16 free fermions in a dodecomino

· A B ·
C D E ·
F G H I
J K L ·

A to L are unit squares. Spinless fermions fill the lowest 16 levels λₙ of the continuum −∇² in their union, which has hard walls. Bound each level and the total energy. How sharp is Yang's inequality?

Bounds are rounded outwards (lower ones down, upper ones up). Gaps and percentages come from the printed bounds.

With area 12, the Li–Yau bound on the sum is 2π×16²/12 ≥ 134.0. Cutting the region into rectangles, and freeing each side that isn't entirely wall, lowers every level. A rectangle's levels are π² times the sum of (half-waves/length)² along x and y:

piece | size | hard on | levels/π²
AB | 2×1 | left, right, top | (1/2)² + (1/2)² = 1/2; 1 + (1/2)² = 5/4; too high: (1/2)² + (3/2)² = 5/2
CDEFGHJKL | 3×3 | left, bottom | (1/6)² + (1/6)² = 1/18; (1/6)² + (1/2)² = 5/18; (1/2)² + (1/6)² = 5/18; (1/2)² + (1/2)² = 1/2; (1/6)² + (5/6)² = 13/18; (5/6)² + (1/6)² = 13/18; (1/2)² + (5/6)² = 17/18; (5/6)² + (1/2)² = 17/18; (1/6)² + (7/6)² = 25/18; (5/6)² + (5/6)² = 25/18; (7/6)² + (1/6)² = 25/18; (1/2)² + (7/6)² = 29/18; (7/6)² + (1/2)² = 29/18; too high: (5/6)² + (7/6)² = 37/18
I | 1×1 | right, bottom, top | (1/2)² + 1 = 5/4; too high: (3/2)² + 1 = 13/4

Hard partitions raise every level:

piece | size | levels/π²
AB | 2×1 | (1/2)² + 1 = 5/4; 1 + 1 = 2; too high: (3/2)² + 1 = 13/4
CDEFGHJKL | 3×3 | (1/3)² + (1/3)² = 2/9; (1/3)² + (2/3)² = 5/9; (2/3)² + (1/3)² = 5/9; (2/3)² + (2/3)² = 8/9; (1/3)² + 1 = 10/9; 1 + (1/3)² = 10/9; (2/3)² + 1 = 13/9; 1 + (2/3)² = 13/9; (1/3)² + (4/3)² = 17/9; (4/3)² + (1/3)² = 17/9; 1 + 1 = 2; (2/3)² + (4/3)² = 20/9; (4/3)² + (2/3)² = 20/9; too high: 1 + (4/3)² = 25/9
I | 1×1 | 1 + 1 = 2; too high: 1 + 2² = 5

Crouzeix–Raviart levels μₙ on triangles of diameter at most h give 1/λₙ ≤ 1/μₙ + (0.1893h)² (Liu). This proves λ₂₁ ≥ 27.7, which lets the Lehmann–Goerisch method turn 20 piecewise polynomial Ritz functions into lower bounds. Level by level, there are four lower bounds and two upper ones:

n | ≥ cut | ≥ enclosing 4×4 box | ≥ Liu | ≥ Lehmann | ≤ Ritz | ≤ partitioned
1 | 0.54 | 1.23 | 1.86 | 1.87465 | 1.87466 | 2.20
2 | 2.74 | 3.08 | 4.06 | 4.09000 | 4.09002 | 5.49
3 | 2.74 | 3.08 | 5.00 | 5.05565 | 5.05567 | 5.49
4 | 4.93 | 4.93 | 6.71 | 6.75756 | 6.75757 | 8.78
5 | 4.93 | 6.16 | 8.55 | 8.65079 | 8.65081 | 10.97
6 | 7.12 | 6.16 | 9.52 | 9.64747 | 9.64752 | 10.97
7 | 7.12 | 8.01 | 10.87 | 10.99397 | 10.99401 | 12.34
8 | 9.32 | 8.01 | 11.77 | 11.90570 | 11.90575 | 14.26
9 | 9.32 | 10.48 | 13.53 | 13.71892 | 13.71899 | 14.26
10 | 12.33 | 10.48 | 14.52 | 14.74412 | 14.74422 | 18.65
11 | 12.33 | 11.10 | 15.13 | 15.36234 | 15.36244 | 18.65
12 | 13.70 | 12.33 | 16.97 | 17.22655 | 17.22695 | 19.74
13 | 13.70 | 12.33 | 18.47 | 18.76320 | 18.76368 | 19.74
14 | 13.70 | 15.42 | 19.35 | 19.73919 | 19.73922 | 19.74
15 | 15.90 | 15.42 | 20.09 | 20.50517 | 20.50624 | 21.94
16 | 15.90 | 16.03 | 21.02 | 21.42054 | 21.42178 | 21.94

Below, bracketing sums the cut and partitioned columns, and the finer Liu row and the last row sum theirs. The other rows are separate runs. Rows with a polynomial degree use Lehmann–Goerisch and Ritz, on meshes that are plain or graded towards the re-entrant corners. Liu's totals are compared with the last upper bound.

method | size | total ≥ | total ≤ | gap/upper | time
bracketing | 3 and 3 pieces | 146 | 226 | 35% | –
Liu, h = 0.50 | 272 edges | 163.1 | – | 19% | 30 ms
Liu, h = 0.13 | 4544 edges | 197.4 | – | 1.5% | 0.4 s
degree 2 | 81 functions | no bound, as Ritz value 20 is 31.42 | 217.9 | – | 5 ms
degree 3 | 193 functions | 194.9 | 201.7 | 3.4% | 20 ms
degree 3, graded | 499 functions | 198.5 | 201.1 | 1.3% | 40 ms
degree 5, graded | 2301 functions | 200.4558 | 200.4596 | 0.0019% | 0.2 s

In the plane, Yang's second inequality limits each level to three times the mean of those before it. For n = 2 to 16, the Ritz values make that at most 5.63, 8.95, 11.1, 13.4, 15.9, 18.1, 20.2, 22.2, 24.3, 26.3, 28.1, 30.1, 32.1, 34.0, 35.9. It comes closest at n = 2, where Lehmann's bound is 73% of the limit.